One proton and three neutrons in the 0d5/2 shell with a schematic force: bounds on the lowest I = 3, T = 1 level

One proton and three neutrons occupy one j = 5/2 orbit, a finite basis of 12 states. In MeV,
H = 3 n₀ + 3 n₁ − n₂ − 3 n₃ + 3 n₄ − n₅,
where n_J counts the pairs of angular momentum J = 0, …, 5 (isospin 1 for even J, 0 for odd). Bound E, the lowest of the three levels with total spin I = 3 and isospin T = 1.

Bounds are rounded outwards (lower ones down, upper ones up). Gaps and percentages come from the printed numbers.

⟨H⟩ depends only on the mean n_J ≥ 0, so minimizing it under any conditions that every state obeys bounds E from below. There are 4·3/2 = 6 pairs, so E ≥ 6·(−3) = −18. Written as a sum over pairs, T² fixes Y = n₀ + n₂ + n₄ at T(T + 1)/2 + 3·4·2/8 = 4. Likewise I² fixes X = 2 n₁ + 6 n₂ + 12 n₃ + 20 n₄ + 30 n₅ at I(I + 1) + 4·2·j(j + 1) = 12 + 70 = 82. These sum rules give −6.23, at n₂ = 4, n₃ = 1/9 and n₅ = 17/9.

The square of the rank-k multipole operator (k = 2, …, 5) can't be negative. Recoupled into pairs, it is G_k = 4 + 2 Σ R_k(J) n_J ≥ 0, with R_k(J) = −6(−1)^J{5/2 5/2 J; 5/2 5/2 k} (a 6j symbol). The isovector one (k ≥ 1) is G′_k = 12 + 2 (Σ_(J even) − 3 Σ_(J odd)) R_k(J) n_J ≥ 0. The SO(5) quasi-spin Casimir gives n₀ = [(4 − v)(14 − v)/4 + t(t + 1) − 2]/6 at seniority v and reduced isospin t. State counting allows (v, t) = (2, 0) and (4, 1), with n₀ = 2/3 and 0, so n₀ ≤ 2/3.

Of these 10 inequalities the minimum violates one. Each step imposes the violated one that raises the bound most.
1. G′₁ = 12 − (70 n₀ − 186 n₁ + 46 n₂ − 66 n₃ − 10 n₄ + 150 n₅)/35 is −8/7 there. Imposing G′₁ ≥ 0 gives E ≥ −5.79, at n₂ = 107/28, n₃ = 1/4, n₄ = 5/28 and n₅ = 7/4.
Now all 10 hold. The linear program's multipliers give a certificate, in which no term after the first is negative in this sector. Using Σ n_J = 6,
H = −81/14 + (40/7) n₀ + (64/9) n₁ + (55/144) G′₁ + (589/126) (Y − 4) + (61/252) (X − 82) ≥ −81/14.
Leaving out one group at a time, the linear program falls to −6.23 without the G′_k, and can spare seniority, the even-rank G_k or the odd-rank G_k.

Trial states in this sector bound E from above. One of greatest G₂, with n_J ≈ 0.48, 0.41, 1.94, 0.54, 1.58, 1.05, gives E ≤ 2.79. The best I = 3, T = 1 vector in 10 determinants (6 ms), with n_J ≈ 0.004, 0.04, 2.79, 0.98, 1.21, 0.98, gives E ≤ −2.95. The best vector's excess of 2.84 MeV over −5.79 comes from the certificate's terms (multiplier times value in the unrounded state), led by (55/144)·6.56 for G′₁ (88%) and (64/9)·0.0428 for n₁ (11%).

For O of the form a†a†a† (T1) or a†a†a (T2), the three-body terms of O†O + OO† ≥ 0 cancel, which leaves 25 matrix conditions on the n_J, of size ≤ 6. Step 1 violates six, above all T2 at rank 7/2 and isospin 1/2. That one implies 59 n₀ + 201 n₁ − 30 n₂ + 204 n₃ + 48 n₄ − 33 n₅ ≥ 0, where step 1 has −113, and this cut alone gives −4.74. With all 25, a minimum (uncertified) has n_J ≈ 0.00, 0.00, 3.26, 0.69, 0.74, 1.31.
conditions | E ≥ | gap | time
sum rules | −6.23 | 44% | <1 ms
linear program | −5.79 | 38% | 1 ms
+ T1 | −5.79 | 38% | 20 ms
+ T2 | −4.42 | 20% | 30 ms
Gaps to the upper bound are shares of the 7.43 MeV of binding below 4.48, the mean energy of all T = 1 states. So −4.42 ≤ E ≤ −2.95 MeV, with the lower bound from the T2 row, whose own certificate isn't printed.

Adding ⟨H⟩ ≤ −2.95 and extremizing each n_J encloses its mean in the true lowest state.
J | linear program | + T1, T2
0 | 0.00 to 0.50 | 0.00 to 0.25
1 | 0.00 to 0.31 | 0.00 to 0.21
2 | 2.66 to 3.83 | 2.66 to 3.34
3 | 0.00 to 1.16 | 0.35 to 1.16
4 | 0.17 to 1.34 | 0.66 to 1.34
5 | 0.84 to 1.84 | 0.84 to 1.49
An average state of this isospin has n₂ = 4/3, so the lowest one has at least 1.9 times as many J = 2 pairs.